Is there a bond in the 3dσ state of an electron and the charges 1 and 0.8?

An electron in ℝ³ has H = −½Δ − 1/r_A − 0.8/r_B in atomic units, with A and B fixed R apart. In ξ = (r_A+r_B)/R and η = (r_B−r_A)/R, the level that becomes 3d in the united atom, 3dσ, has axial angular momentum m = 0, no node in ξ and 2 nodes in η. With its energy E(R), does W = E + 0.8/R have a well, or dip under its limit at infinite R?

Bounds are rounded outwards (lower ones down, upper ones up), with the well's depth rounded down and distances after "good to" up. The percentage comes from the printed numbers.

1sσ, 2pσ and 3dσ never cross, so at large R they end at −1/2 (n = 1 on A), −8/25 (n = 1 on B) and −1/8 (n = 2 on A), 3dσ with parabolic numbers n₁ = 0, n₂ = 1. There W ≈ −1/8 − 12/(5R²) − 24/(5R³) (uncertified), which attracts at long range through the n = 2 state's dipole in the field of charge 0.8.

With E = −2p²/R², 2r_Ar_B(H−E) is the sum of X = −∂(ξ²−1)∂ + p²(ξ²−1) − 1.8Rξ on ξ > 1 and Y = −∂(1−η²)∂ + p²(1−η²) − 0.2Rη on |η| < 1. X's lowest eigenvalue α and Y's third β grow with p and cancel at the level, so 3dσ lies above a trial energy exactly when α + β > 0 there. On Laguerre and Legendre series, X and Y are diagonal plus a sum of squares. Dropping the squares beyond a cut gives exact floors under α and β, and zeroing the coefficients beyond it gives ceilings.
An uncertified scan of the curve suggests three distances, and their energies the trial value W = −0.152, where p² = 0.4R + 0.076R²:
R = 8, p² ≈ 8.0640: α ≥ −10.49 and β ≥ 10.56, so α + β ≥ 0.07.
R = 10, p² ≈ 11.600: α ≤ −13.04 and β ≤ 12.92, so α + β ≤ −0.12.
R = 12, p² ≈ 15.744: α ≥ −15.6 and β ≥ 15.7, so α + β ≥ 0.1.
So W is under −0.152 at 10 but above it at 8 and 12, and has a minimum between. Shorter cuts at N Laguerre and L Legendre terms show how many that takes:
N | L | W(8) ≥ | W(10) ≤ | W(12) ≥ | well? | time
2 | 4 | −0.2005 | −0.1448 | −0.1759 | undecided | 7 ms
2 | 6 | −0.1517 | −0.1541 | −0.1569 | undecided | 8 ms
2 | 8 | −0.1501 | −0.1543 | −0.1503 | yes | 8 ms

Closer triples narrow it. W(9.6) is at least 5.3×10⁻⁵ under W(9.4) and 4.6×10⁻⁵ under W(9.8). W(9.6) is at least 6.3×10⁻⁷ under W(9.58) and 3.7×10⁻⁷ under W(9.62). W(9.602) is at least 7.9×10⁻⁹ under W(9.6) and 2.0×10⁻⁹ under W(9.604). So a minimum lies within 0.002 of 9.602, where W ≤ −0.1545.

Here are more enclosures along 3dσ. The kinetic energy T, and W's slope, which the virial theorem gives as −(W+T)/R from unrounded values, are uncertified.
R | E | W + 1/8 | T | slope
5.8 | [−0.2501, −0.2500] | [0.0128, 0.0130] | 0.296 | −0.032
7.7 | [−0.2516, −0.2515] | [−0.0228, −0.0226] | 0.216 | −0.0088
9.6 | [−0.2379, −0.2378] | [−0.0296, −0.0294] | 0.155 | −7×10⁻⁶
12 | [−0.2168, −0.2167] | [−0.0252, −0.0250] | 0.115 | 0.0029
15 | [−0.1947, −0.1946] | [−0.0164, −0.0162] | 0.102 | 0.0026
24 | [−0.1633, −0.1632] | [−0.0050, −0.0048] | 0.118 | 0.00047
30 | [−0.1547, −0.1546] | [−0.0031, −0.0029] | 0.122 | 0.00021

To cover the gaps between these points, note that the product RE falls as R grows, with slope −T. So a floor under E at R keeps W ≥ −0.18 inwards as far as (RE + 0.8)/(−0.18):
E(30) ≥ −0.155 gives RW ≥ −3.85, good to 21.4.
E(21.4) ≥ −0.169 gives RW ≥ −2.8166, good to 15.7.
E(15.7) ≥ −0.191 gives RW ≥ −2.1987, good to 12.3.
E(12.3) ≥ −0.215 gives RW ≥ −1.8445, good to 10.3.
E(10.3) ≥ −0.232 gives RW ≥ −1.5896, good to 8.9.
E(8.9) ≥ −0.244 gives RW ≥ −1.3716, good to 7.7.
E(7.7) ≥ −0.252 gives RW ≥ −1.1404, good to 6.4.
E(6.4) ≥ −0.254 gives RW ≥ −0.8256, good to 4.6.
E(4.6) ≥ −0.234 gives RW ≥ −0.2764, good to 1.6.
E(1.6) ≥ −0.186 gives RW ≥ 0.5024, good to 0.
That is 10 steps. W ≥ −0.16 takes 21 steps (0.1 s). W ≥ −0.1553 takes 55 steps (0.3 s).

So the least W for R ≤ 30 is in [−0.1553, −0.1545], a gap of 2.7% of the depth 0.0295 that comes next. 3dσ is bound by at least 0.0295 hartree (0.80 eV) against −1/8. Multiplying both charges by t, at R/t, multiplies E by t² and the repulsion by t³, so it stays bound for t < 1 + 0.0295×9.602/0.8, which is at least 1.35.